An electron in a nanocrystal of tetrahedral symmetry with 24 facets

In nm, the crystal is cut out by x + y ≤ 7 and 2x + y + z ≤ 12, with their images under permutations of x, y and z and changes of two signs. Bound the lowest eigenvalue λ of the continuum −∇² with hard walls, and the confinement energy 38.1λ/m meV for an effective mass of m = 0.04 electron masses.

Bounds are rounded outwards (lower ones down, upper ones up). Gaps, percentages and energies in meV come from the printed bounds.

facet | copies | corners | area | distance from (0, 0, 0) | copies×area/distance
x + y = 7 | 12 | (7/2, 7/2, −7/2), (1, 6, −1), (7/2, 7/2, 3/2), (6, 1, −1) | 25√2/2 | 7√2/2 | 300/7
2x + y + z = 12 | 12 | (6, −1, 1), (6, 1, −1), (7/2, 7/2, 3/2), (3, 3, 3), (7/2, 3/2, 7/2) | 11√6/2 | 2√6 | 33

The volume is 350 + 264 = 614, and a ball of that volume has a lower level (Faber–Krahn), so λ ≥ 0.3550. A trial state that is constant on scaled copies of the surface gives λ ≤ π²Σ(area/distance)/(3×volume) ≈ π²×75.857/(3×614.00), at most 0.4065.

The section at height z or −z has the area S = 90 − 4z² for 0 ≤ z ≤ 1, 90 − 4z² for 1 ≤ z ≤ 3/2, 93 − 4z − 8z²/3 for 3/2 ≤ z ≤ 3, 45 + 28z − 8z² for 3 ≤ z ≤ 7/2 and 192 − 56z + 4z² for 7/2 ≤ z ≤ 6. By Faber–Krahn in the plane it costs at least V = (2.4048255…)²π/S, so the lowest level of −f″ + Vf is a lower bound. With each slab's least V, integrate −f″ + Vf = 0.321f downwards from f(6) = 0:

down to z | largest S | V ≥ | −f′/f
5.6 | 3.840 | 4.73 | 3.06
5.2 | 8.960 | 2.02 | 1.73
4.8 | 15.36 | 1.18 | 1.24
4.4 | 23.04 | 0.788 | 0.959
4 | 32.00 | 0.567 | 0.766
3.6 | 42.24 | 0.430 | 0.620
3.2 | 52.68 | 0.344 | 0.504
2.8 | 60.89 | 0.298 | 0.412
2.4 | 68.04 | 0.267 | 0.335
2 | 74.33 | 0.244 | 0.268
1.6 | 79.77 | 0.227 | 0.208
1.2 | 84.24 | 0.215 | 0.152
0.8 | 87.44 | 0.207 | 0.100
0.4 | 89.36 | 0.203 | 0.051
0 | 90.00 | 0.201 | 0.0025

With no node and f still growing at the middle, λ ≥ 0.321. Among states even under x ↔ y and x ↔ −y, Liu's Crouzeix–Raviart bound (10634 faces) puts the first two levels above 0.341 and 0.647. Given the second, Lehmann–Goerisch turns each Ritz upper bound into a lower one, here with polynomials on 60 tetrahedra:

degree | functions | lower | upper | gap/upper | time
2 | 75 | 0.354 | 0.377 | 6.1% | 20 ms
3 | 258 | 0.3660 | 0.3673 | 0.35% | 40 ms
4 | 618 | 0.36659 | 0.36686 | 0.074% | 0.1 s
6 | 2109 | 0.366736 | 0.366779 | 0.012% | 0.6 s

With 0.366736 ≤ λ ≤ 0.366779, the energy is 349.316 to 349.357 meV, of which Faber–Krahn proves 97% and the slices 88%. The lowest level that is odd under x ↔ y lies in [0.7459, 0.7470], by the same method, so it is 361.1 to 362.3 meV higher.